Forces and potentials from energy bounds for ¹Σ⁺, ³Σ⁺ and ³Π in CHeH⁷⁺ (line, R = 0.8 bohr)

Two electrons move in the continuum around fixed nuclei: C, He and H lie on a line in that order, with spacing R, where R = 0.8. In atomic units Ĥ = h₁ + h₂ + 1/r₁₂, with h = −∇²/2 − 6/r_C − 2/r_He − 1/r_H. Energies omit the nuclear repulsion, 2/0.8 + 12/0.8 + 6/1.6 = 21.25. The point group is C∞v, of whose rotations about the z axis only multiples of 45° are used to sort the states. In each of the sectors ¹Σ⁺ (totally symmetric), ³Σ⁺ and ³Π (transforming like x), the levels are E₀ ≤ E₁ ≤ …, with each multiplet counted once. What does an enclosure of E₀ prove about the exact state?

Bounds are rounded outwards (lower ones and ρ down, upper ones up), and the factor 2λ + 2c − s is rounded up. Relative widths come from the printed numbers.

Certified lower bounds on the levels of h include −21.155 (1σ), −9.674 (2σ), −7.218 (1π), −6.512 (3σ), −5.413 (4σ), −4.395 (2π) and −3.575 (3π). Their sums bound the levels of Ĥ, as the repulsion is positive. Bazley's projection, 1/r₁₂ ≥ (Q r₁₂ Q)⁻¹ with Q spanned by the pairs of 29 orbitals, restores part of it:

sector | some low configurations without repulsion | Bazley's E₀ ≥ | Bazley's E₁ ≥
¹Σ⁺ | (1σ)² −42.310, 1σ 2σ −30.829, 1σ 3σ −27.667 | −38.995 | −29.392
³Σ⁺ | 1σ 2σ −30.829, 1σ 3σ −27.667, 1σ 4σ −26.568 | −29.564 | −26.457
³Π | 1σ 1π −28.373, 1σ 2π −25.550, 1σ 3π −24.730 | −27.022 | −24.720

A normalized ψ of K correlated Gaussians has λ = ⟨Ĥ⟩ and r = (Ĥ − λ)ψ. Even with half its kinetic energy, h is certified to stay above −42. So with T the electrons' kinetic energy and any s > 0, Ĥ + c ≥ (T + s)/2 for c = 84 + s/2. Given ρ ≤ E₁ and μ ≥ ⟨r|(Ĥ + c)⁻¹|r⟩, the weighted Temple inequality bounds λ − E₀ by ε = μ(ρ + c)/(ρ − λ). Where Bazley's bound on E₀ is closer, ε is the distance to that. The part χ of ψ orthogonal to the exact state lies above ρ and has ⟨χ|Ĥ − E₀|χ⟩ ≤ ε, so ‖χ‖² ≤ b = ε/(ρ − λ) and ⟨χ|T|χ⟩ ≤ τ = 2ε + (2λ + 2c − s)b. By hydrogen's inequality ⟨χ|1/r|χ⟩ ≤ ‖χ‖‖∇χ‖, its 1/r₁₂ is at most √(bτ), and its Σ1/r over both electrons twice that. For an operator A ≥ 0, √⟨A⟩ obeys the triangle inequality, so the exact mean lies between the two values (√⟨ψ|A|ψ⟩ ± √⟨χ|A|χ⟩)², once the larger is divided by 1 − b. Each step is rounded outwards, with μ covering the rounding of λ, and each ± has one more unit in its last digit for the rounding of the root before it.

¹Σ⁺ has ρ = −29.392, s = 20 and c = 94. Some smaller bases give:

K | λ | μ | ε | b | τ | √(T in ψ) ± √τ | exact T
16 | −38.7212 | 0.0108 | 0.0748 | 0.00802 | 0.876 | 5.675 ± 0.937 | [22, 45]
32 | −38.72533 | 0.00104 | 0.00720 | 0.000772 | 0.0844 | 5.675 ± 0.292 | [28.9, 35.7]
64 | −38.725734 | 6.57×10⁻⁵ | 0.000455 | 4.88×10⁻⁵ | 0.00533 | 5.6750 ± 0.0732 | [31.3, 33.1]

At K = 128 (7.8 s), λ = −38.7257580 and μ = 4.15×10⁻⁶. Rounding up, ε = 0.0000288, b = 0.0000288/9.3337580 = 3.09×10⁻⁶, τ = 2·0.0000288 + 90.55·3.09×10⁻⁶ = 0.000338 and √(bτ) = 3.24×10⁻⁵.

A | mean in ψ | its root ± √(bound in χ) | exact mean | relative width
T | 32.20598 | 5.6750 ± 0.0185 | [31.99, 32.42] | 1.3%
1/r₁₂ | 3.418797 | 1.84900 ± 0.00571 | [3.397, 3.440] | 1.3%
Σ1/r_C | 11.323352 | 3.36502 ± 0.00806 | [11.26, 11.38] | 1.1%
Σ1/r_He | 2.572109 | 1.60378 ± 0.00806 | [2.546, 2.599] | 2.1%
Σ1/r_H | 1.266208 | 1.12526 ± 0.00806 | [1.248, 1.285] | 2.9%

³Σ⁺ has ρ = −26.457, s = 20 and c = 94. Some smaller bases give:

K | λ | μ | ε | b | τ | √(T in ψ) ± √τ | exact T
32 | −29.543 | 0.00867 | 0.021 | 0.00681 | 0.784 | 4.824 ± 0.887 | [15, 33]
64 | −29.5473 | 0.000791 | 0.0167 | 0.00541 | 0.623 | 4.825 ± 0.791 | [16, 32]
128 | −29.54766 | 6.58×10⁻⁵ | 0.00144 | 0.000466 | 0.0537 | 4.825 ± 0.233 | [21.0, 25.6]

At K = 256 (21 s), λ = −29.547690 and μ = 1.06×10⁻⁵. Rounding up, ε = 0.000232, b = 0.000232/3.090690 = 7.51×10⁻⁵, τ = 2·0.000232 + 108.91·7.51×10⁻⁵ = 0.00865 and √(bτ) = 0.000806.

A | mean in ψ | its root ± √(bound in χ) | exact mean | relative width
T | 23.27769 | 4.8247 ± 0.0932 | [22.3, 24.2] | 8.2%
1/r₁₂ | 1.23817 | 1.1127 ± 0.0285 | [1.17, 1.31] | 11%
Σ1/r_C | 7.41277 | 2.7226 ± 0.0403 | [7.19, 7.64] | 6.1%
Σ1/r_He | 3.90388 | 1.9758 ± 0.0403 | [3.74, 4.07] | 8.5%
Σ1/r_H | 1.77920 | 1.3339 ± 0.0403 | [1.67, 1.89] | 12%

³Π has ρ = −24.72, s = 20 and c = 94 (its Gaussians also reach ³Φ, which Bazley's bound puts above −24.295). Some smaller bases give:

K | λ | μ | ε | b | τ | √(T in ψ) ± √τ | exact T
32 | −27.0003 | 0.00234 | 0.0217 | 0.00952 | 1.13 | 4.69 ± 1.08 | [13, 34]
64 | −27.0012 | 0.000363 | 0.0111 | 0.00487 | 0.578 | 4.693 ± 0.762 | [15, 30]
128 | −27.00135 | 9.66×10⁻⁵ | 0.00294 | 0.00129 | 0.153 | 4.693 ± 0.393 | [18.4, 26.0]

At K = 256 (44 s), λ = −27.001385 and μ = 2.28×10⁻⁵. Rounding up, ε = 0.000693, b = 0.000693/2.281385 = 0.000304, τ = 2·0.000693 + 114.00·0.000304 = 0.0361 and √(bτ) = 0.00332.

A | mean in ψ | its root ± √(bound in χ) | exact mean | relative width
T | 22.0215 | 4.693 ± 0.191 | [20.2, 23.9] | 17%
1/r₁₂ | 1.30324 | 1.1416 ± 0.0578 | [1.17, 1.44] | 21%
Σ1/r_C | 7.37730 | 2.7161 ± 0.0816 | [6.94, 7.83] | 12%
Σ1/r_He | 2.38525 | 1.5444 ± 0.0816 | [2.13, 2.65] | 22%
Σ1/r_H | 1.29180 | 1.1366 ± 0.0816 | [1.11, 1.49] | 29%

The total energy E is E₀ ∈ [λ − ε, λ] plus the centres' own 21.25. The virial theorem gives the force on a uniform stretch, −R dE/dR = E + ⟨T⟩:

state | E | E + ⟨T⟩ | dE/dR | the frame tends to
¹Σ⁺ | [−17.4758, −17.4757] | [14.5142, 14.9443] | [−18.69, −18.14] | expand
³Σ⁺ | [−8.2980, −8.2976] | [14.0020, 15.9024] | [−19.9, −17.5] | expand
³Π | [−5.7521, −5.7513] | [14.4479, 18.1487] | [−22.7, −18.0] | expand

The exact means are ordered (with overlapping ones in braces) as follows.
T: {³Π, ³Σ⁺} < ¹Σ⁺
1/r₁₂: {³Σ⁺, ³Π} < ¹Σ⁺
Σ1/r_C: {³Π, ³Σ⁺} < ¹Σ⁺
Σ1/r_He: {³Π, ¹Σ⁺} < ³Σ⁺
Σ1/r_H: {³Π, ¹Σ⁺} < ³Σ⁺